LiBe⁶⁺ at a bond length of 0.2: bounding the mean distance from the nucleus of charge 4 from both sides by a moment bootstrap

An electron moves around two fixed nuclei on the z axis: A, of charge 4, at z = −0.1, and B, of charge 3, at z = 0.1. Its distances are a from A and b from B. E is the ground-state energy. In atomic units, without the constant Coulomb energy between A and B,
  H = −∇²/2 + V, with V = −4/a − 3/b.
Take it as known from a trial state that E ≤ −19.8344. The trial state's other means are not bounds, however. The task is to bound the mean distance from the nucleus of charge 4 in the exact state, without a basis set.

The configurations are |a − b| ≤ 0.2 ≤ a + b. Let c = (a² + b² − 0.04)/(2ab), the cosine of the angle between the directions to A and B. The lowest state is unique and has no nodes, so it is a function of a and b. With Δ = ∇²,
  |∇a|² = 1, |∇b|² = 1, ∇a·∇b = c, Δa = 2/a, Δb = 2/b.
The quantity to bound is the mean of O = a. In the trial state, which comes from a large variational calculation, this mean is about 0.275 (computed).

Let ψ be the lowest state, ⟨X⟩ the mean of X with weight |ψ|², and g = ∇ ln ψ. For any function f, ⟨f(H − E)⟩ = 0, which after integrating by parts reads
  ⟨f|g|²/2 + f(V − E) − Δf/4⟩ = 0.
For any vector field Y, integrating by parts gives
  ⟨Y·g + div Y/2⟩ = 0,
where div(h∇v) = ∇h·∇v + hΔv. Here Y and ∇f must stay bounded near the charges, have no jumps, and grow at most like a power, so that no boundary term is left. The bootstrap keeps a few of these identities, forgets that they come from a wave function, and allows any probability distribution of the configuration and of g that satisfies them. The bound is the most extreme mean of any allowed distribution. An identity that this distribution already satisfies can't improve it alone. One that it violates may not either, if other distributions tie with it. To prove a bound, add the identities with multipliers, so that f and Y become sums. Completing the square in g gives
  ⟨f(V − E) − Δf/4 + div Y/2 − |Y|²/(2f)⟩ ≤ 0, provided that f ≥ 0.
As f ≥ 0, this stays true with E raised to −19.8344. Call the function in these brackets U. Then if O + U ≥ C everywhere, ⟨O⟩ ≥ C, and if O − U ≤ C everywhere, ⟨O⟩ ≤ C. “Proved” means that this was verified rigorously for all configurations by Bernstein subdivision. Proved bounds are rounded outwards. Limits are for ε → 0⁺, and a vanishing probability can still add to a mean that is large there. The distributions are rounded, so they meet even the kept identities only to within about 3% of their terms.

Each round scans a list of 26 simple identities (28 for the upper bound) for single additions, taking each f with its matching Y. It also looks for groups, by adding all the identities up to some degree and, if they gain, dropping the least useful in turn. It sets aside additions that gain too little, are numerically doubtful, or would bring more than 6 new identities or 14 in all. Of the rest it keeps the one with the largest estimate of ln(old gap/new gap)/(n + 1), even if another has a better bound. Here n is the number of identities added, and the gap is to the trial state's mean of O. Any other additions shown are picked afterwards, and only if their bounds are worse and don't nearly tie. The tests on the distributions also come afterwards, and play no part in the choice.

First the lower bound. Start with (1), (2) and (3):
  (1) f = 1: ⟨|g|²⟩/2 − 4⟨1/a⟩ − 3⟨1/b⟩ − E = 0.
  (2) Y = ∇a: ⟨∇a·g⟩ + ⟨1/a⟩ = 0.
  (3) Y = ∇b: ⟨∇b·g⟩ + ⟨1/b⟩ = 0.
With f = 0.003 and Y = 0.023∇a + 0.01∇b, ⟨O⟩ ≥ 0.091 is proved.

Round 1. Some of the candidate identities:
  (4) f = b: ⟨b|g|²⟩/2 − ⟨1/b⟩/2 − 3 − 4⟨b/a⟩ − E⟨b⟩ = 0.
  (5) Y = b∇a: ⟨b∇a·g⟩ + ⟨b/a⟩ + ⟨c⟩/2 = 0.
  (6) f = a: ⟨a|g|²⟩/2 − ⟨1/a⟩/2 − 4 − 3⟨a/b⟩ − E⟨a⟩ = 0.
  (7) Y = a∇a: ⟨a∇a·g⟩ + 3/2 = 0.
  (8) Y = a∇b: ⟨a∇b·g⟩ + ⟨a/b⟩ + ⟨c⟩/2 = 0.
  (9) f = a²: ⟨a²|g|²⟩/2 − 3/2 − 3⟨a²/b⟩ − 4⟨a⟩ − E⟨a²⟩ = 0.
  (10) Y = a²∇a: ⟨a²∇a·g⟩ + 2⟨a⟩ = 0.
  (11) Y = a²∇b: ⟨a²∇b·g⟩ + ⟨a²/b⟩ + ⟨ac⟩ = 0.
  (12) f = ab: ⟨ab|g|²⟩/2 − ⟨a/b⟩/2 − ⟨b/a⟩/2 − 3⟨a⟩ − 4⟨b⟩ − ⟨c⟩/2 − E⟨ab⟩ = 0.
  (13) Y = ab∇a: ⟨ab∇a·g⟩ + 3⟨b⟩/2 + ⟨ac⟩/2 = 0.
  (14) Y = ab∇b: ⟨ab∇b·g⟩ + 3⟨a⟩/2 + ⟨bc⟩/2 = 0.
Adding identities to those kept so far would give (computed):
  (6), (7) and (8): ⟨O⟩ ≥ 0.161
  (4), (5) and (6): ⟨O⟩ ≥ 0.216
  (9), (10) and (11): ⟨O⟩ ≥ 0.132
  (12), (13) and (14): ⟨O⟩ ≥ 0.154
Keep (4), (5) and (6). Leaving one of them out would give, for example (computed):
  (4) and (5) alone: ⟨O⟩ ≥ 0.187
  (4) and (6) alone: ⟨O⟩ ≥ 0.125
With f = 0.0168 − 0.014a + 0.043b and Y = (0.04 + 0.3b)∇a + 0.07∇b, ⟨O⟩ ≥ 0.214 is proved.
The allowed distribution with the smallest ⟨O⟩ is about this one (computed), which no wave function has:
  probability 0.45 at a = 0.143, b = 0.343 (on the axis, on the side of A), with g = −4.84∇a − 2.37∇b
  probability 0.31 at a = 0.31, b = 0.11 (on the axis, on the side of B), with g = −4.25∇a − 4.07∇b
  probability 0.24 at a = 0.113, b = 0.115 (on the side of A), with g = −3.69∇a − 3.47∇b
  probability 0.029ε at a = 1/ε + 0.2, b = 1/ε (far away, on the axis, on the side of B), with g = −10.3∇a

Round 2. Some of the candidate identities, tested on this distribution with E = −19.8344:
  (15) Y = b∇b: ⟨b∇b·g⟩ + 3/2 = 0.
    Here the left side is −1.74 + 1.50 ≈ −0.24.
  (9) as above.
    Here the left side tends to +∞.
  (10) as above.
    Here the left side tends to −∞.
  (11) as above.
    Here the left side tends to −∞.
  (16) f = b³: ⟨b³|g|²⟩/2 − 3⟨b⟩ − 4⟨b³/a⟩ − 3⟨b²⟩ − E⟨b³⟩ = 0.
    Here the left side tends to +∞.
  (17) Y = b³∇a: ⟨b³∇a·g⟩ + ⟨b³/a⟩ + 3⟨b²c⟩/2 = 0.
    Here the left side tends to −∞.
  (18) Y = b³∇b: ⟨b³∇b·g⟩ + 5⟨b²⟩/2 = 0.
    Here the left side tends to −∞.
  (8) as above.
    Here the left side is −1.60 + 1.30 + 0.32 ≈ 0.02.
Adding identities to those kept so far would give (computed):
  (15): ⟨O⟩ ≥ 0.222
  (16), (17) and (18): ⟨O⟩ ≥ 0.232
  (8): no gain (meaning under about 1% of what is left to gain)
  (9), (10) and (11): ⟨O⟩ ≥ 0.237
Keep (9), (10) and (11). Leaving one of them out would give, for example (computed):
  (9) and (10) alone: ⟨O⟩ ≥ 0.229
  (9) and (11) alone: ⟨O⟩ ≥ 0.228
With f = 0.0261 − 0.035a + 0.035b + 0.008a² and Y = (0.076 + 0.2b − 0.25a²)∇a + (0.07 + 0.2a²)∇b, ⟨O⟩ ≥ 0.235 is proved.
The allowed distribution with the smallest ⟨O⟩ is about this one (computed), which no wave function has:
  probability 0.31 at a = 0.177, b = 0.083 (on the side of B), with g = −3.68∇a − 3.31∇b
  probability 0.25 at a = 0.29, b = 0.49 (on the axis, on the side of A), with g = −4.53∇a − 2.57∇b
  probability 0.25 at a = 0.389, b = 0.263 (on the side of B), with g = −3.96∇a − 4.38∇b
  probability 0.19 at a = 0.07, b = 0.27 (on the axis, on the side of A), with g = −3.89∇a − 2.14∇b

Round 3. Some of the candidate identities, tested on this distribution with E = −19.8344:
  (15) as above.
    Here the left side is −1.78 + 1.50 ≈ −0.28.
  (7) as above.
    Here the left side is −1.55 + 1.50 ≈ −0.05.
  (8) as above.
    Here the left side is −1.53 + 1.23 + 0.32 ≈ 0.02.
  (19) f = b²: ⟨b²|g|²⟩/2 − 3/2 − 4⟨b²/a⟩ − 3⟨b⟩ − E⟨b²⟩ = 0.
    Here the left side is 2.36 − 1.50 − 1.85 − 0.80 + 1.85 ≈ 0.06.
  (20) Y = b²∇a: ⟨b²∇a·g⟩ + ⟨b²/a⟩ + ⟨bc⟩ = 0.
    Here the left side is −0.652 + 0.461 + 0.230 ≈ 0.039.
  (21) Y = b²∇b: ⟨b²∇b·g⟩ + 2⟨b⟩ = 0.
    Here the left side is −0.652 + 0.531 ≈ −0.121.
Adding identities to those kept so far would give (computed):
  (7) and (15): ⟨O⟩ ≥ 0.259
  (8): no gain
  (15): ⟨O⟩ ≥ 0.251
  (7): ⟨O⟩ ≥ 0.242
  (19), (20) and (21): ⟨O⟩ ≥ 0.246
Keep (7) and (15). With f = 0.0567 − 0.097a + 0.0127b + 0.033a² and Y = (0.1495 − 0.3a + 0.21b + 0.1a²)∇a + (0.13 − 0.12b − 0.1a²)∇b, ⟨O⟩ ≥ 0.2578 is proved.
The allowed distribution with the smallest ⟨O⟩ is about this one (computed), which no wave function has:
  probability 0.435 at a = 0.23, b = 0.13 (on the side of B), with g = −2.99∇a − 2.89∇b
  probability 0.31 at a = 0.43, b = 0.48 (on the side of A), with g = −5.14∇a − 1.98∇b
  probability 0.25 at a = 0.093, b = 0.246 (on the side of A), with g = −3.41∇a − 1.95∇b
  probability 0.005 at a = 0.44, b = 0.24 (on the axis, on the side of B), with g = −3.72∇a − 3.49∇b

Round 4. Some of the candidate identities, tested on this distribution with E = −19.8344:
  (19) as above.
    Here the left side is 2.03 − 1.50 − 1.45 − 0.80 + 1.87 ≈ 0.15.
  (20) as above.
    Here the left side is −0.601 + 0.361 + 0.204 ≈ −0.036.
  (21) as above.
    Here the left side is −0.572 + 0.536 ≈ −0.036.
  (22) f = a³: ⟨a³|g|²⟩/2 − 3⟨a⟩ − 3⟨a³/b⟩ − 4⟨a²⟩ − E⟨a³⟩ = 0.
    Here the left side is 0.684 − 0.776 − 0.284 − 0.334 + 0.606 ≈ −0.104.
  (23) Y = a³∇a: ⟨a³∇a·g⟩ + 5⟨a²⟩/2 = 0.
    Here the left side is −0.199 + 0.209 ≈ 0.010.
  (8) as above.
    Here the left side is −1.44 + 1.15 + 0.33 ≈ 0.04.
  (13) as above.
    Here the left side is −0.532 + 0.402 + 0.094 ≈ −0.036.
Adding identities to those kept so far would give (computed):
  (19), (20) and (21): ⟨O⟩ ≥ 0.2611
  (21): ⟨O⟩ ≥ 0.2592
  (8), (22) and (23): ⟨O⟩ ≥ 0.2657
  (8): ⟨O⟩ ≥ 0.2604
  (13): ⟨O⟩ ≥ 0.2609
Keep (8), (22) and (23). Leaving one of them out would give, for example (computed):
  (22) and (23) alone: no gain
  (8) and (22) alone: ⟨O⟩ ≥ 0.2604
With f = 0.0701 + 0.0094a + 0.0225b − 0.265a² + 0.191a³ and Y = (0.25014 − 0.2a + 0.28b − 1.1a² + 1.2a³)∇a + (0.154 + 0.34a − 0.15b − 0.5a²)∇b, ⟨O⟩ ≥ 0.2652 is proved.

Now the upper bound. Start with (1), (2) and (3).
No bound is found with these alone, so the search first adds (9), (10) and (11).
With f = 0.00332 + 0.1784a² and Y = (0.0134 + 0.588a²)∇a + (0.01 + 0.535a²)∇b, ⟨O⟩ ≤ 0.2835 is proved.
The allowed distribution with the largest ⟨O⟩ is about this one (computed), which no wave function has:
  probability 0.419 at a = 0.357, b = 0.557 (on the axis, on the side of A), with g = −3.39∇a − 3∇b
  probability 0.21 at a = 0.15, b = 0.12 (on the side of B), with g = −3.63∇a − 3∇b
  probability 0.12 at a = 0.37, b = 0.17 (on the axis, on the side of B), with g = −3.38∇a − 3∇b
  probability 0.12 at a = 0.15, b = 0.09 (on the side of B), with g = −3.63∇a − 3∇b
  probability 0.09 at a = 0.4, b = 0.2 (on the axis, on the side of B), with g = −3.37∇a − 3∇b
  probability 0.041 at a = 0.05, b = 0.25 (on the axis, on the side of A), with g = −3.95∇a − 3.01∇b
  probability 0.65ε at a = ε, b = 0.2 + ε (at A), with g = −4.04∇a − 3.01∇b

Round 1. Some of the candidate identities, tested on this distribution with E = −19.8344:
  (7) as above.
    Here the left side is −1.64 + 1.50 ≈ −0.14.
  (21) as above.
    Here the left side is −0.903 + 0.636 ≈ −0.267.
  (8) as above.
    Here the left side is −1.60 + 1.18 + 0.31 ≈ −0.11.
Adding identities to those kept so far would give (computed):
  (7): ⟨O⟩ ≤ 0.2810
  (21): ⟨O⟩ ≤ 0.2822
  (8): ⟨O⟩ ≤ 0.2825
Keep (7). With f = 0.003997 + 0.1456a² and Y = (0.016 − 0.03a + 0.48a²)∇a + (0.012 + 0.437a²)∇b, ⟨O⟩ ≤ 0.2812 is proved.
One more round was tried, but did not end in a better proved bound.

Together, 0.2652 ≤ ⟨O⟩ ≤ 0.2812.